Keeping one direction of a positive remainder for a Coulomb-plus-linear potential in three dimensions

(a) A particle in three dimensions has H = −∇² + V with V = 4r − 1/r (ħ²/2m = 1). E₀ is its lowest energy with angular momentum ℓ = 1. Compare V with a solvable potential, then improve that bound by the Cauchy–Schwarz inequality.
(b) As in (a), with V = 4r − 6/r.
(c) As in (a), with V = 4r − 10/r.

Bounds are rounded outwards (lower ones down, upper ones up). Percentages come from the rounded numbers as printed.

(a) Writing ψ = rYf(r), with Y a spherical harmonic, makes f a radial function in 5 dimensions, with ∇²f = f″ + 4f′/r and weight r⁴.

With the Coulomb potential V₀ = −8/r, H₀ has levels eₙ = −16/(n + 2)². It has φ = e^(−2r) at energy e₀ = −4 and a gap Δ = 20/9 above it. The remainder P = V − V₀ − 21/2 is nonnegative,
  r(V − V₀ − 21/2) = 4r² − 21r/2 + 7 = 4(r − 21/16)² + 7/64 ≥ 0
and dropping it gives E₀ ≥ −4 + 21/2 = 13/2.

Keep instead P ≥ |Pφ⟩⟨Pφ|/⟨P⟩ and H₀ ≥ e₀ + Δ(1 − |φ⟩⟨φ|). Their sum exceeds e₀ by at least the lower eigenvalue δ of a 2 × 2 matrix on the span of φ and Pφ, with trace Δ + ⟨P²⟩/⟨P⟩ and determinant Δ⟨P⟩. Averaging over the normalized φ², ⟨rⁿ⁺¹⟩/⟨rⁿ⟩ = (n + 5)/4, so ⟨1/r²⟩ = 4/3, ⟨1/r⟩ = 1, ⟨r⟩ = 5/4 and ⟨r²⟩ = 15/8. Then
  ⟨P⟩ = ⟨4r − 21/2 + 7/r⟩ = 5 − 21/2 + 7 = 3/2
  ⟨P²⟩ = ⟨16r² − 84r + 665/4 − 147/r + 49/r²⟩ = 30 − 105 + 665/4 − 147 + 196/3 = 115/12
  trace = 20/9 + (115/12)/(3/2) = 155/18 and determinant = 10/3
so E₀ ≥ 13/2 + δ = 13/2 + 155/36 − √((155/36)² − 10/3) > 6.90. From above, φ itself gives E₀ ≤ 13/2 + 3/2 = 8.

The state f = e^(−a²r²/2) has ⟨rⁿ⁺²⟩/⟨rⁿ⟩ = (n + 5)/(2a²) and ⟨r⟩ = 8/(3√π·a), and kinetic energy 5a²/2. So ⟨H⟩ = 5a²/2 + 32/(3√π·a) − 4a/(3√π), which has a minimum near a = 1.12, and a = 6/5 gives E₀ ≤ 18/5 + 80/(9√π) − 8/(5√π) < 7.72.

So 6.90 ≤ E₀ ≤ 7.72, a gap of 26% of the kinetic energy (3.12). Numerically (uncertified) E₀ ≈ 7.634. On the same scale the lower bounds 6.50 and 6.90 miss it by 36% and 24%, and the upper bounds 8.00 and 7.72 by 12% and 2.8%. The projection recovers 35% of what dropping P lost.

(b) With the Coulomb potential V₀ = −8/r, H₀ has levels eₙ = −16/(n + 2)². It has φ = e^(−2r) at energy e₀ = −4 and a gap Δ = 20/9 above it. The remainder P = V − V₀ − 28/5 is nonnegative,
  r(V − V₀ − 28/5) = 4r² − 28r/5 + 2 = 4(r − 7/10)² + 1/25 ≥ 0
and dropping it gives E₀ ≥ −4 + 28/5 = 8/5.

Averaging over the normalized φ², ⟨rⁿ⁺¹⟩/⟨rⁿ⟩ = (n + 5)/4, so ⟨1/r²⟩ = 4/3, ⟨1/r⟩ = 1, ⟨r⟩ = 5/4 and ⟨r²⟩ = 15/8. Then
  ⟨P⟩ = ⟨4r − 28/5 + 2/r⟩ = 5 − 28/5 + 2 = 7/5
  ⟨P²⟩ = ⟨16r² − 224r/5 + 1184/25 − 112/(5r) + 4/r²⟩ = 30 − 56 + 1184/25 − 112/5 + 16/3 = 322/75
  trace = 20/9 + (322/75)/(7/5) = 238/45 and determinant = 28/9
so E₀ ≥ 8/5 + δ = 8/5 + 119/45 − √((119/45)² − 28/9) > 2.274. From above, φ itself gives E₀ ≤ 8/5 + 7/5 = 3.

Take f = (1 + 2r)φ with φ = e^(−3r), so that f′/φ = −6r − 1. Averaging over the normalized φ², ⟨rⁿ⁺¹⟩/⟨rⁿ⟩ = (n + 5)/6, so ⟨1/r⟩ = 3/2, ⟨r⟩ = 5/6, ⟨r²⟩ = 5/6 and ⟨r³⟩ = 35/36. Then
  norm = ⟨4r² + 4r + 1⟩ = 10/3 + 10/3 + 1 = 23/3
  kinetic = ⟨36r² + 12r + 1⟩ = 30 + 10 + 1 = 41
  potential = ⟨16r³ + 16r² − 20r − 24 − 6/r⟩ = 140/9 + 40/3 − 50/3 − 24 − 9 = −187/9
and E₀ ≤ (41 − 187/9)/(23/3) = 182/69 < 2.638.

So 2.274 ≤ E₀ ≤ 2.638, a gap of 6.6% of the kinetic energy (5.55). Numerically (uncertified) E₀ ≈ 2.6169. On the same scale the lower bounds 1.600 and 2.274 miss it by 18% and 6.2%, and the upper bounds 3.000 and 2.638 by 6.9% and 0.38%. The projection recovers 66% of what dropping P lost.

(c) With the Coulomb potential V₀ = −11/r, H₀ has levels eₙ = −121/(4(n + 2)²). It has φ = e^(−11r/4) at energy e₀ = −121/16 and a gap Δ = 605/144 above it. The remainder P = V − V₀ − 4 is nonnegative,
  r(V − V₀ − 4) = 4r² − 4r + 1 = 4(r − 1/2)² ≥ 0
and dropping it gives E₀ ≥ −121/16 + 4 = −57/16.

Averaging over the normalized φ², ⟨rⁿ⁺¹⟩/⟨rⁿ⟩ = 2(n + 5)/11, so ⟨1/r²⟩ = 121/48, ⟨1/r⟩ = 11/8, ⟨r⟩ = 10/11 and ⟨r²⟩ = 120/121. Then
  ⟨P⟩ = ⟨4r − 4 + 1/r⟩ = 40/11 − 4 + 11/8 = 89/88
  ⟨P²⟩ = ⟨16r² − 32r + 24 − 8/r + 1/r²⟩ = 1920/121 − 320/11 + 24 − 11 + 121/48 = 13345/5808
  trace = 605/144 + (13345/5808)/(89/88) = 912575/140976 and determinant = 4895/1152
so E₀ ≥ −57/16 + δ = −57/16 + 912575/281952 − √((912575/281952)² − 4895/1152) > −2.822. From above, φ itself gives E₀ ≤ −57/16 + 89/88 = −449/176 < −2.551.

Take f = (1 + 3r)φ with φ = e^(−4r), so that f′/φ = −12r − 1. Averaging over the normalized φ², ⟨rⁿ⁺¹⟩/⟨rⁿ⟩ = (n + 5)/8, so ⟨1/r⟩ = 2, ⟨r⟩ = 5/8, ⟨r²⟩ = 15/32 and ⟨r³⟩ = 105/256. Then
  norm = ⟨9r² + 6r + 1⟩ = 135/32 + 15/4 + 1 = 287/32
  kinetic = ⟨144r² + 24r + 1⟩ = 135/2 + 15 + 1 = 167/2
  potential = ⟨36r³ + 24r² − 86r − 60 − 10/r⟩ = 945/64 + 45/4 − 215/4 − 60 − 20 = −6895/64
and E₀ ≤ (167/2 − 6895/64)/(287/32) = −1551/574 < −2.702.

So −2.822 ≤ E₀ ≤ −2.702, a gap of 1.3% of the kinetic energy (9.16). Numerically (uncertified) E₀ ≈ −2.7165. On the same scale the lower bounds −3.563 and −2.822 miss it by 9.2% and 1.2%, and the upper bounds −2.551 and −2.702 by 1.8% and 0.16%. The projection recovers 88% of what dropping P lost.